Freezing one spin at a time: a lower bound for a C₁₂H₁₀ hydrocarbon with one square and one pentagon in the Hubbard model

The molecule is C₁₂H₁₀, with the SMILES C=CC1=CC(C2=CC=CC2=C)=C1. Its 12 carbons, numbered in that order, have one π orbital each, and the 13 bonds are 1–2–…–11, 3–12, 5–12 and 6–10. The Hamiltonian is H = −t Σ hᵢⱼ + U Σ nᵢ↑nᵢ↓, where hᵢⱼ = Σσ (c†ᵢσ cⱼσ + h.c.) hops along a bond. Here t = 1 and U = 6, so energies are in units of t.

We bound E₀, the lowest energy of this finite lattice model with 12 π electrons, from below using only 12×12 matrices.

Bounds are rounded outwards (lower ones down, upper ones up), unless marked “about”. Gaps and percentages come from the printed numbers.

The Hückel levels are −2.412, −2.021, −1.234, −1, −0.677, 0 (twice), 0.367, 1.107, 1.653, 1.857 and 2.360, so 12 free electrons leave an open shell, with two in the two orbitals at 0. Minimizing the one-body part and the interaction separately gives about −14.69. From above, the best determinant found, which breaks spin symmetry with |n↑ − n↓| up to 0.94, gives −3.872 and a Lanczos vector of spin 0 over 853,776 determinants gives E₀ ≤ −5.136, a correlation energy of 1.264.

Every multiplet has a state with six electrons of each spin. Write H = H↑ + H↓, where H↑ has the up spins' one-body terms and half of the interaction. The down electrons don't move in H↑ (a Falicov–Kimball model), so its minimum is found by freezing them on six atoms, raising those by 3, and filling the lowest six levels. H↓ has the same minimum. There are 924 patterns, in 672 symmetry classes, and all were bounded in interval arithmetic in 0.05 s. These are the lowest eight and the highest two. A bond is cut if just one of its ends holds a frozen electron.

frozen on | equivalent patterns | bonds cut | moving electrons there | energy ≥
{1, 3, 5, 7, 9, 11} | 1 | 12 | 0.71 | −3.1666
{2, 4, 6, 8, 11, 12} | 1 | 12 | 0.70 | −3.1413
{2, 4, 6, 8, 10, 12} | 1 | 12 | 0.68 | −3.1303
{2, 4, 6, 9, 11, 12} | 1 | 12 | 0.68 | −3.1062
{1, 3, 5, 7, 9, 10} | 1 | 12 | 0.67 | −3.1036
{1, 3, 5, 7, 8, 10} | 1 | 12 | 0.66 | −3.0663
{1, 3, 5, 6, 8, 11} | 1 | 11 | 0.71 | −3.0031
{2, 3, 5, 7, 9, 11} | 1 | 11 | 0.70 | −2.9994
{1, 2, 3, 4, 5, 11} | 2 | 4 | 1.17 | −1.3821
{1, 2, 3, 4, 5, 12} | 1 | 1 | 1.22 | −1.3284

With {1, 3, 5, 7, 9, 11} frozen, the filled levels are −1.594, −1.102, −0.450, −0.361, 0 and 0.341, and the next is 3.000. No pattern cuts more than its 12 bonds. Before rounding, the filled levels add up to the table's first energy, so E₀ ≥ 2×(−3.1666) = −6.3332. That closes 87% of the distance from −14.69 to the upper bound and leaves 95% of the correlation energy.

Nothing yet makes the frozen and the moving electrons share one density, as the two spins do at Sᶻ = 0 in any multiplet. Adding Σ wᵢ(nᵢ↑ − nᵢ↓) to H↑ and subtracting it from H↓ leaves H unchanged, and keeps the halves mirror images. A moving electron now pays wᵢ and a frozen one −wᵢ. The table gives mean densities per spin and atom for the pattern above, each rounded on its own, and tuned values of w, with w₁ = 0.

equivalent atoms | frozen | moving | trial state | w
1 | 1 | 0.07 | 0.50 | 0
2 | 0 | 0.88 | 0.50 | 0.02
3 | 1 | 0.14 | 0.50 | 0.01
4, 12 | 0 | 0.91 | 0.50 | 0.04
5 | 1 | 0.15 | 0.50 | 0.01
6 | 0 | 0.87 | 0.50 | 0.06
7 | 1 | 0.13 | 0.50 | 0.15
8 | 0 | 0.88 | 0.50 | 0.14
9 | 1 | 0.13 | 0.50 | 0.14
10 | 0 | 0.85 | 0.50 | 0.02
11 | 1 | 0.08 | 0.50 | −0.01

lowest patterns now | bonds cut | filled levels' sum ≥ | Σw over the pattern | energy ≥
{2, 4, 6, 8, 10, 12} | 12 | −2.8306 | 0.32 | −3.1506
{1, 3, 5, 7, 9, 10} | 12 | −2.8174 | 0.33 | −3.1474
{1, 3, 5, 7, 9, 11} | 12 | −2.8442 | 0.3 | −3.1442
{2, 4, 6, 7, 9, 12} | 11 | −2.6929 | 0.45 | −3.1429
{2, 4, 7, 9, 10, 12} | 11 | −2.7272 | 0.41 | −3.1372
{1, 3, 5, 7, 8, 10} | 12 | −2.7850 | 0.33 | −3.1150

So E₀ ≥ 2×(−3.1506) = −6.3012, and the gap shrinks by 3%, to 92% of the correlation energy. For other U and electron numbers N the same steps give:

U | N | a lowest pattern at w = 0 | bonds cut | E₀ ≥ | with tuned w | E₀ ≤ (determinant)
−4 | 12 | {2, 4, 6, 8, 10, 12} | 12 | −32.069 | −31.994 | −29.623
0.5 | 12 | {1, 3, 5, 7, 9, 11} | 12 | −13.534 | −13.488 | −13.272
2 | 12 | {1, 3, 5, 7, 9, 11} | 12 | −10.697 | −10.586 | −9.208
4 | 12 | {1, 3, 5, 7, 9, 11} | 12 | −8.069 | −8.004 | −5.583
8 | 12 | {1, 3, 5, 7, 9, 11} | 12 | −5.153 | −5.140 | −2.945
16 | 12 | {1, 3, 5, 7, 9, 11} | 12 | −2.863 | −2.863 | −1.493
6 | 10 | {1, 2, 4, 11, 12} | 6 | −9.734 | −8.790 | −5.962
6 | 14 | {1, 2, 3, 5, 6, 7, 10} | 7 | 2.558 | 3.224 | 5.965